Chiral XY chain with a biquadratic coupling in the potential 0.6(1 − cos x) + 0.4(1 − cos 3x)

An infinite classical chain has planar spins at angles xᵢ, and H = Σ [W(xᵢ₊₁ − xᵢ) + V(xᵢ)], with W(d) = 1 − cos(d − a) + 0.2(1 − cos 2d) and V(x) = 0.6(1 − cos x) + 0.4(1 − cos 3x). Bound the least energy per site, E₀, over all configurations and mean twists, for a = 35°, 70°, 85°, 110°, 135° and 165°.

Bounds are rounded outwards (lower ones down, upper ones up). Gaps come from the printed bounds.

Give the link from x to y the energy W(y − x) + (V(x) + V(y))/2 + u(y) − u(x). For any bounded u the last two terms telescope, so the cheapest link bounds E₀ from below. The symmetry (x, y) → (−y, −x) allows an odd u, so take u = Σ bₘ sin mx, with m = 1 to n. A linear program chooses the bₘ, and interval arithmetic on a refined grid, with a bound on the curvature between its points, proves each minimum. By periodicity only |y − x − a| ≤ π matters.

For a = 35°, the trial state, from a search of periodic ones, has every x = 0°. It gives E₀ ≤ 0.18085, while states with mean steps of 51.4° and 60° lie 397% and 410% higher (such comparisons use unrounded energies, and omit rivals with periods over 7 sites, which can lie closer or slightly lower). With u = 0 a cheapest link runs from about −6° to 6°, and changes sin x by 0.21, which a chain cannot do on average. Percentages are relative to the upper bound.

n | bₘ | lower bound | gap
0 | – | 0.1196 | 34%
1 | 0.58 | 0.18084 | 0.0055%

For a = 70°, the trial state has every x = 0°. It gives E₀ ≤ 0.65798, while states with mean steps of 51.4° and 72° lie 41% and 43% higher. With u = 0 a cheapest link runs from about −12° to 12°, and changes sin x by 0.42.

n | bₘ | lower bound | gap
0 | – | 0.461 | 30%
1 | 0.538 | 0.6208 | 5.7%
2 | 0.641, 0.145 | 0.65796 | 0.0030%

For a = 85°, the trial state has every x = 0°. It gives E₀ ≤ 0.91285, while states with mean steps of 60° and 72° lie 14% and 17% higher. With u = 0 a cheapest link runs from about −15° to 15°, and changes sin x by 0.52.

n | bₘ | lower bound | gap
0 | – | 0.663 | 27%
1 | 0.33 | 0.795 | 13%
2 | 0.425, 0.197 | 0.90445 | 0.92%
3 | 0.406, 0.142, 0.067 | 0.90993 | 0.32%
5 | not listed | 0.91277 | 0.0088%

For a = 110°, the trial state takes x = 114.3°, 245.7°, 360° and repeats 360° further on, a mean step of 120°. It gives E₀ ≤ 0.89779, while states with mean steps of 102.9° and 90° lie 5.6% and 9.8% higher. With u = 0 a cheapest link runs from about −117° to 4°, and changes sin x by 0.96.

n | bₘ | lower bound | gap
0 | – | 0.755 | 16%
1 | 0.1426 | 0.88839 | 1.0%
2 | 0.117, −0.033 | 0.89028 | 0.84%
3 | 0.1326, −0.0320, 0.0490 | 0.89770 | 0.010%

For a = 135°, the trial state takes x = 114.3°, 245.7°, 360° and repeats 360° further on, a mean step of 120°. It gives E₀ ≤ 0.91662, while states with mean steps of 144° and 154.3° lie 5.0% and 7.5% higher. With u = 0 a cheapest link runs from about −125° to 11°, and changes sin x by 1.0.

n | bₘ | lower bound | gap
0 | – | 0.709 | 23%
1 | 0.1 | 0.807 | 12%
2 | 0.0796, −0.0386 | 0.812 | 11%
3 | 0.097, −0.058, 0.141 | 0.9057 | 1.2%
5 | not listed | 0.91638 | 0.026%

For a = 165°, the trial state takes x = 21.6°, 224.1° and repeats 360° further on, a mean step of 180°. It gives E₀ ≤ 0.88293, while states with mean steps of 154.3° and 144° lie 8.4% and 16% higher. With u = 0 a cheapest link runs from about −132° to 18°, and changes sin x by 1.1.

n | bₘ | lower bound | gap
0 | – | 0.769 | 13%
1 | 0.06 | 0.8311 | 5.9%
2 | 0.04, −0.06 | 0.8349 | 5.4%
3 | 0.035, −0.082, 0.023 | 0.8686 | 1.6%
5 | not listed | 0.88096 | 0.22%
8 | not listed | 0.88282 | 0.012%

The lower bounds took 6 s.